Stark shift of 3-thietanone at 20 kV/cm

Treat 3-thietanone (SMILES O=C1CSC1) as a rigid rotor with principal axes a, b and c, ignoring nuclear spin. Its calculated dipole (B3LYP/def2-SVPD) is 1.06 D along the a axis. With no angular momentum about the field, a state is a function of the field's direction n = (x, y, z) in the frame (a, b, c). In GHz, with its rounded rotational constants, a coupling of 0.5034 per D·kV/cm and L = −i n×∇ on the unit sphere,

H = 10.2 L_x² + 3.22 L_y² + 2.53 L_z² − 10.7x.

Bound its lowest eigenvalue E, and how well 20 kV/cm orients the dipole. All claims are about this model, not about experiment.

Bounds, including derived ones and any figure marked "at least", are rounded outwards (lower ones down, upper ones up). Gaps and percentages come from the printed bounds.

The field term alone gives E ≥ −10.7. To use the kinetic energy, take Barta's bound E ≥ min Hψ/ψ with ψ = exp(k·n). The linear part of this local energy is (5.75k_x − 10.7)x, when k_y = k_z = 0, and the rest is −10.2(n×k)_x² − 3.22(n×k)_y² − 2.53(n×k)_z². Cancelling the linear part, with k ≈ (1.86, 0, 0), proves E ≥ −11.16, worse than before. The better choice k = (1.05, 0, 0) has

Hψ/ψ ≈ −4.6625x − 2.7893y² − 3.5501z².

Add 3.551(x² + y² + z² − 1), which is zero, and complete the squares:

3.551(x − 0.6565)² + 0.7617y² + 0.00095z² − 5.0815.

Done in exact fractions, this gives E ≥ −5.082.

From above, k = (1.3, 0, 0) has |⟨n⟩| = coth 2|k| − 1/(2|k|) = 0.626479, with |k| = 1.30000, and energy (0.626479/1.30000)(2.875·1.3² − 10.7·1.3). Hence E ≤ −4.361.

For a convergent ladder, keep the spherical harmonics up to J, and within the rest replace the field term by its minimum, −10.7. That lowers H and leaves only shell J + 1 coupled; higher shells lie above 2.53(J + 2)(J + 3) − 10.7. At J = 0 the coupled levels solve E = −10.7²/[3(−4.95 − E)], the rest of shell 1 lies at 2.03 and 2.72, and the bound is the least of all these.

J | lower | Ritz (upper) | gap/|E| | time
0 | −9.2 | 0 | 209% | 5 ms
1 | −4.84 | −3.93 | 21% | 6 ms
2 | −4.403 | −4.378 | 0.57% | 5 ms
3 | −4.39598 | −4.39571 | 0.0061% | 6 ms
4 | −4.3959317 | −4.3959303 | 3.2×10⁻⁵% | 7 ms
5 | −4.3959316 | −4.3959315 | 2.3×10⁻⁶% | 10 ms

So the exponentials miss E by 16% from below and 0.79% from above, and the ladder passes them at J = 1 and J = 2. Second-order perturbation theory, −(10.7²/5.75)/3 = −6.64, is too low by at least 2.2. Harmonic libration about the field, with quanta 7.358 and 8.301, gives half their sum less 10.7, or −2.871, too high by at least 1.5.

E is concave in the field, and its slope against the relative field is −10.7⟨cos⟩, for the angle between dipole and field. At 19.8 and 20.2 kV/cm it is at least −4.32908 and −4.46301, against at most −4.39593 midway. So (−4.32908 + 4.39593)/0.01 ≤ 10.7⟨cos⟩ ≤ (−4.39593 + 4.46301)/0.01, and for 3-thietanone ⟨cos⟩ lies in [0.6247, 0.6270]. The next eigenvalue of this H, 5.75 above E without a field, lies in [7.398037, 7.398038] by the last row's matrices, which is 11.7939 to 11.7940 above it.

Gaps and ratios use the printed bounds unless stated. Intermediate decimals and uncertified values are each rounded from full precision, but the libration estimate uses the printed ones. The comparisons with E use the table's best bounds, which are tighter than the worked exponentials'.